The occupation of 12σ in quartet VS from energy bounds alone

VS has a bond of 2.05 Å, with z pointing from V to S. Ĥ is the Coulomb Hamiltonian of 9 electrons (30 more are frozen) in 9 orbitals: 10σ² 4π⁴ 11σ¹ 1δ² of Hartree–Fock (ROHF) in def2-TZVP, and the 3 virtual combinations closest to the MINAO space. Its rounded integrals define a finite-basis problem, not the continuum one. Energies are in mEh, with totals counted from E(ROHF) = −1340.405 Eh. The spin-averaged Fock levels are 10σ −336 (81% on S), 4π −301 (89% on S), 11σ −112 (98% on V), 1δ −81 (100% on V), 12σ 79 (75% on V) and 5π 207 (89% on V). Percentages are uncertified weights of orbitals on atoms and, below, of vectors in excitations i → a of the ROHF determinant (only the largest are listed).

ψ is the lowest of 1472 ⁴A₂ states (in C₂v), and A is the occupation of 12σ, the number of electrons in that orbital. Operators are projected on these states. Enclose ⟨A⟩ in ψ from the concavity of the lowest energy of Ĥ + λA, using a sharp floor under the second level and these trial states, found anew at each λ in fixed orbitals: configuration interaction truncated by excitation rank. Bounds are rounded outwards. Widths are taken from the printed bounds; other table entries, intermediate steps and diagnostics use unrounded values.

As exceptions, the worked example's bounds on ⟨A⟩, its δ, each λ* and ratios quoted in the text come from the printed numbers. The Ritz bound U is rounded up, and Temple's L down.

The ROHF value is 0. A's spectrum lies between A₋ = 0 and A₊ = 2. With ψ as a trial state, the lowest ⁴A₂ level of Ĥ + λA obeys E₀(λ) ≤ E₀(0) + λ⟨A⟩. So ⟨A⟩ is enclosed by a Ritz bound U ≥ E₀(0) and Temple's L = E − σ²/(β − E) ≤ E₀(±λ), where E and σ are a trial state's mean energy and spread. β is the second level (at λ = 0, 48% 1δ → 12σ) rounded down, and is proved by an untimed Cholesky factorization after lifting the lowest state. λ is in mEh.

CISDTQ (1165 functions) has U = −53.40. At λ = 100, L = −43.722 − 12.919²/(40 + 43.722) ≈ −45.72, so ⟨A⟩ ≥ (−45.72 + 53.40)/100 ≈ 0.07. At λ = −50, L = −64.897 − 22.102²/(−15 + 64.897) ≈ −74.69, so ⟨A⟩ ≤ (−53.40 + 74.69)/50 ≈ 0.43.
λ | E | σ | β | L | ⟨A⟩
−200 | −177.84 | 30.7 | −176 | −690.46 | ≤ 3.19
−100 | −88.89 | 27.6 | −67 | −123.68 | ≤ 0.71
−50 | −64.90 | 22.1 | −15 | −74.69 | ≤ 0.43
−20 | −57.03 | 19.0 | 15 | −62.05 | ≤ 0.44
−10 | −55.09 | 18.2 | 25 | −59.21 | ≤ 0.59
0 | −53.40 | 17.4 | 35 | −56.83 | –
20 | −50.60 | 16.1 | 37 | −53.56 | ≥ −0.01
50 | −47.41 | 14.6 | 38 | −49.92 | ≥ 0.06
100 | −43.72 | 12.9 | 40 | −45.72 | ≥ 0.07
200 | −39.22 | 11.0 | 41 | −40.73 | ≥ 0.06
500 | −33.06 | 8.48 | 44 | −34.00 | ≥ 0.03

Summed over excited states, the uncertified curvature −E₀″(0) is χ = 2×0.291²/105 (40% 11σ → 12σ) + 2×0.0923²/122 (48% 1δ² → 5π²) + 2×0.0605²/164 (28% 10σ → 12σ) + … ≈ 0.00206. If the uncertainty δ = U − L(0) = 3.43 and χ stayed constant, ±λ would give a width of 2δ/λ + χλ, which is least, 0.24, at λ* = √(6.86/0.00206) ≈ 58. At the two best λ, though, E − L is 2.0 and 9.8. Of the actual 0.36, rounding aside, about 60% comes from the errors of L, 39% from curvature and the rest from the error of U.

For each trial space, trying round λ in a range set by λ*, the excitation gap and A's spread, and with the width in units of 0.160, the distance from ROHF's 0 to the uncertified true 0.160:
trial | dimension | ms each | δ | λ* | best λ tried | lower | upper | width
ROHF | 1 | <0.1 | 730 | 840 | 500, −20 | A₋ | A₊ | 12
CIS | 17 | 0.4 | 640 | 790 | 500, −20 | A₋ | A₊ | 12
CISD | 154 | 2 | 130 | 360 | 500, −50 | A₋ | A₊ | 12
CISDT | 610 | 38 | 11 | 100 | 200, −50 | 0.03 | 0.83 | 5.0
CISDTQ | 1165 | 220 | 3.4 | 58 | 100, −50 | 0.07 | 0.43 | 2.2
CISDTQ5 | 1429 | 400 | 0.34 | 18 | ±20 | 0.127 | 0.210 | 0.52

From CISDTQ to CISDTQ5, δ shrinks 10-fold and the width 4.3-fold. The largest changes of occupation from ROHF are 10σ −0.078, 4π −0.146, 11σ −0.079, 12σ +0.160 and 5π +0.185 (uncertified).

Varying V–S, with new orbitals but λ kept near its best value above, CISDTQ5 gives:
V–S | ROHF value | β − U | δ | λ | lower | upper
1.80 Å | 0 | 114 | 0.54 | 50, −20 | 0.083 | 0.158
2.05 Å | 0 | 89 | 0.34 | ±20 | 0.127 | 0.210
2.30 Å | 0 | 62 | 0.25 | 20, −10 | 0.152 | 0.236
2.50 Å | 0 | 46 | 0.18 | ±10 | 0.203 | 0.286